Moment hierarchy for the mixed-field Ising antiferromagnet on a bond-depleted simple cubic lattice, J = (1, 0.5, 0.8, 0.3), g = 3, h = 0.8

Spins 1/2 with Pauli matrices X, Y, Z sit on an infinite simple cubic lattice with 1/4 of its bonds removed. Its 3D cell has eight sites (A1 to A4, B1 to B4), and B3(1,0,0) is B3 shifted by (1,0,0) cells. Each cell's 18 bonds form four symmetry classes:
class 1, J₁ = 1: A1–B3(1,0,0), A2–B2, A3–B1(−1,0,0), A4–B4 (making dimers)
class 2, J₂ = 0.5: A1–B3, A1–B3(1,1,0), A2–B2(−1,0,0), A2–B2(0,1,0), A3–B1, A3–B1(−1,−1,0), A4–B4(1,0,0), A4–B4(0,−1,0) (making chains)
class 3, J₃ = 0.8: A1–B1, A2–B4, A3–B3, A4–B2 (making dimers)
class 4, J₄ = 0.3: A1–A2, A3–A4(−1,0,1) (making dimers)
H = Σ J ZᵢZⱼ − h Σ Xᵢ − g Σ Zᵢ counts each bond once, with g = 3 and h = 0.8. Bound the ground-state energy per site, e.

Bounds and proved ranges are rounded outwards (lower ends down, upper ends up). Gaps and percentages come from the printed numbers.

Let z₁, z₂, z₃, z₄ be the means of ⟨ZZ⟩ over each class, x(A), x(B) those of ⟨X⟩ over each letter's sites and m(A), m(B) those of ⟨Z⟩ over each letter's sites. Then e = 0.5 z₁ + 0.5 z₂ + 0.4 z₃ + 0.075 z₄ − 0.4 x(A) − 0.4 x(B) − 1.5 m(A) − 1.5 m(B). Squares give a first bound. Products are symmetrized, so that anticommuting strings cancel, and a string outside H is bounded by ±1.
Call A1 site 0 and B3(1,0,0), B3, B3(1,1,0), B1, A2 sites 1 to 5, with T₁ = Z₀Z₁, T₂ = Z₀Z₂+Z₀Z₃, T₃ = Z₀Z₄, T₄ = Z₀Z₅, T₅ = X₀ and T₆ = Z₀. For V = −1.05 − 0.32 T₁ − 0.15 T₂ − 0.25 T₃ − 0.08 T₄ + 0.5 T₅ + T₆,
  0 ≤ V² = 1.1025 + 0.672 T₁ + 0.315 T₂ + 0.525 T₃ + 0.168 T₄ − 1.05 T₅ − 2.1 T₆ + 0.1024 T₁² + 0.096 T₁T₂ + 0.16 T₁T₃ + 0.0512 T₁T₄ − 0.32 T₁T₅ − 0.64 T₁T₆ + 0.0225 T₂² + 0.075 T₂T₃ + 0.024 T₂T₄ − 0.15 T₂T₅ − 0.3 T₂T₆ + 0.0625 T₃² + 0.04 T₃T₄ − 0.25 T₃T₅ − 0.5 T₃T₆ + 0.0064 T₄² − 0.08 T₄T₅ − 0.16 T₄T₆ + 0.25 T₅² + T₅T₆ + T₆².
On average T₁ = z₁, T₂ = 2z₂, T₃ = z₃, T₄ = z₄, T₅ = x(A), T₆ = m(A), T₁² = 1, T₁T₂ ≤ 2, T₁T₃ ≤ 1, T₁T₄ ≤ 1, T₁T₅ = 0, T₁T₆ = m(B), T₂² ≤ 4, T₂T₃ ≤ 2, T₂T₄ ≤ 2, T₂T₅ = 0, T₂T₆ = 2m(B), T₃² = 1, T₃T₄ ≤ 1, T₃T₅ = 0, T₃T₆ = m(B), T₄² = 1, T₄T₅ = 0, T₄T₆ = m(A), T₅² = 1, T₅T₆ = 0 and T₆² = 1, so 0.672 z₁ + 0.63 z₂ + 0.525 z₃ + 0.168 z₄ − 1.05 x(A) − 2.26 m(A) − 1.74 m(B) ≥ −3.255.
Call B1 site 0 and A3(1,0,0), A3, A3(1,1,0), A1 sites 1 to 4, with T₁ = Z₀Z₁, T₂ = Z₀Z₂+Z₀Z₃, T₃ = Z₀Z₄, T₄ = X₀ and T₅ = Z₀. For V = −1.1 − 0.31 T₁ − 0.15 T₂ − 0.24 T₃ + 0.48 T₄ + T₅,
  0 ≤ V² = 1.21 + 0.682 T₁ + 0.33 T₂ + 0.528 T₃ − 1.056 T₄ − 2.2 T₅ + 0.0961 T₁² + 0.093 T₁T₂ + 0.1488 T₁T₃ − 0.2976 T₁T₄ − 0.62 T₁T₅ + 0.0225 T₂² + 0.072 T₂T₃ − 0.144 T₂T₄ − 0.3 T₂T₅ + 0.0576 T₃² − 0.2304 T₃T₄ − 0.48 T₃T₅ + 0.2304 T₄² + 0.96 T₄T₅ + T₅².
On average T₁ = z₁, T₂ = 2z₂, T₃ = z₃, T₄ = x(B), T₅ = m(B), T₁² = 1, T₁T₂ ≤ 2, T₁T₃ ≤ 1, T₁T₄ = 0, T₁T₅ = m(A), T₂² ≤ 4, T₂T₃ ≤ 2, T₂T₄ = 0, T₂T₅ = 2m(A), T₃² = 1, T₃T₄ = 0, T₃T₅ = m(A), T₄² = 1, T₄T₅ = 0 and T₅² = 1, so 0.682 z₁ + 0.66 z₂ + 0.528 z₃ − 1.056 x(B) − 1.7 m(A) − 2.2 m(B) ≥ −3.1629.
Multiplying by 25/66 and 25/66 and adding gives e ≥ −2.43103 + R, with the remainder R = −0.01288 z₁ + 0.01137 z₂ + 0.00114 z₃ + 0.01137 z₄ − 0.00228 x(A) − 0.00758 m(B) (rounded away from zero). Since z₁ ≤ 1, z₂ ≥ −1, z₃ ≥ −1, z₄ ≥ −1, x(A) ≤ 1 and m(B) ≤ 1, R ≥ −0.04662. So e ≥ −2.4777.

Any state bounds e from above. These repeat a unit along the given cell vectors, perhaps with commuting or disjoint gates on top, so that interval arithmetic can evaluate them on the infinite lattice.
optimized unit | repeated by | e ≤
eight unentangled spins | (1,0,0) (0,1,0) (0,0,1) | −1.9768
eight spins with 18 commuting gates exp(−iθSᶻSᶻ), one a bond, in local axes | (1,0,0) (0,1,0) (0,0,1) | −2.0041
two 12-site clusters | (1,2,0) (1,−1,0) (0,0,1) | −1.9990
two 12-site clusters joined by six 4-site gates | (1,2,0) (1,−1,0) (0,1,1) | −2.0063

The matrix ⟨P†Q⟩ over any list of operators is positive semidefinite in every state. A ground state averaged over symmetries keeps its energy, so entries can be equated under translations and 8 point operations, and many vanish or coincide by spin symmetries and time reversal. Optimizing over the remaining entries, or moments, is a semidefinite program, whose dual certificate is verified in interval arithmetic. Lists are centred on A1 and B1, with 1 included, and reach is the sum of an operator's sites' distances from the centre, in bonds. For example, with A1, B3(1,0,0), B3, B1 as sites 0 to 3, the matrix's real part includes
P \ Q | Z₀ | Z₁ | Z₂ | Z₃ | iY₀
Z₀ | 1 | z₁ | z₂ | z₃ | x(A)
Z₁ | z₁ | 1 | ⟨Z₁Z₂⟩ | ⟨Z₁Z₃⟩ | 0
Z₂ | z₂ | ⟨Z₁Z₂⟩ | 1 | ⟨Z₂Z₃⟩ | 0
Z₃ | z₃ | ⟨Z₁Z₃⟩ | ⟨Z₂Z₃⟩ | 1 | 0
iY₀ | x(A) | 0 | 0 | 0 | 1

rung | operators added (how many at each centre) | moments | e ≥ | relative gap to −2.0063 | seconds
1 | X, Y, Z to reach 1 (18+15); H's own bond strings to reach 1 (5+4) | 103 | −2.0407 | 1.7% | <0.1
2 | X, Y, Z to reach 2 (57+54) | 437 | −2.0279 | 1.1% | 0.1
3 | other Pauli strings on bonds to reach 1 (40+32) | 1104 | −2.0154 | 0.45% | 0.6
4 | X, Y, Z to reach 3 (138+141); H's own bond strings to reach 3 (21+20) | 3528 | −2.0136 | 0.36% | 15

Starting from rung 3's −2.0154, each group of operators is either dropped or extended by one shell, and the extensions' gains were used to choose rung 4:
operators | e ≥ if dropped | next reach (how many) | moments | e ≥ if extended
X, Y, Z | −2.0308 | 3 (138+141) | 2908 | −2.0137
H's own bond strings | −2.0157 | 3 (21+20) | 1618 | −2.0152
other Pauli strings on bonds | −2.0279 | not run | – | –
Dropping X, Y, Z costs most, 0.0154 or 169% of that rung's gap. Of the extensions that were run, that of X, Y, Z gains most, 0.0017 or 19% of that rung's gap.

Rung 4 raises the −2.4777 worked out above to −2.0136, with a separate certificate that isn't printed. So −2.0136 ≤ e ≤ −2.0063, which is 0.0295 to 0.0368 below the unentangled state's −1.9768. Minimizing and maximizing a mean under rung 3 and e ≤ −2.0063 bounds it too.
symmetry-averaged mean | rung 4, uncertified | best trial state | proved range
z₁ | 0.257 | 0.304 | 0.056 to 0.406
z₂ | 0.277 | 0.327 | 0.072 to 0.422
z₃ | 0.262 | 0.310 | not run
z₄ | 0.055 | 0.210 | not run
x(A) | 0.839 | 0.853 | not run
x(B) | 0.529 | 0.529 | not run
m(A) | 0.429 | 0.458 | not run
m(B) | 0.799 | 0.814 | 0.611 to 0.909
ZZ on A1–A3 (2 steps) | 0.239 | not run | 0.018 to 0.483
ZZ on A1–B2 (2 steps) | 0.372 | not run | 0.186 to 0.536
ZZ on A1–B3(0,1,0) (3 steps) | 0.324 | not run | 0.007 to 0.551
ZZ on A1–A2(1,0,0) (3 steps) | 0.154 | not run | not run
ZZ on A1–A3(0,1,0) (4 steps) | 0.223 | not run | not run

At other values of g, rung 3 and a state with commuting gates, its repeating unit and angles chosen afresh for each row, give these bounds, beside some of the rung's uncertified means:
g | e ≥ | e ≤ | relative gap | m(A) | m(B) | ZZ on A1–A3
0 | −1.5869 | −1.5844 | 0.16% | 0.00 | 0.00 | 0.93
1 | −1.6007 | −1.5976 | 0.19% | 0.03 | 0.04 | 0.90
2 | −1.6697 | −1.6626 | 0.43% | 0.10 | 0.17 | 0.76
4 | −2.7680 | −2.7675 | 0.018% | 0.82 | 0.89 | 0.68
5 | −3.6715 | −3.6714 | 0.0027% | 0.93 | 0.95 | 0.87
7 | −5.6030 | −5.6028 | 0.0036% | 0.98 | 0.98 | 0.96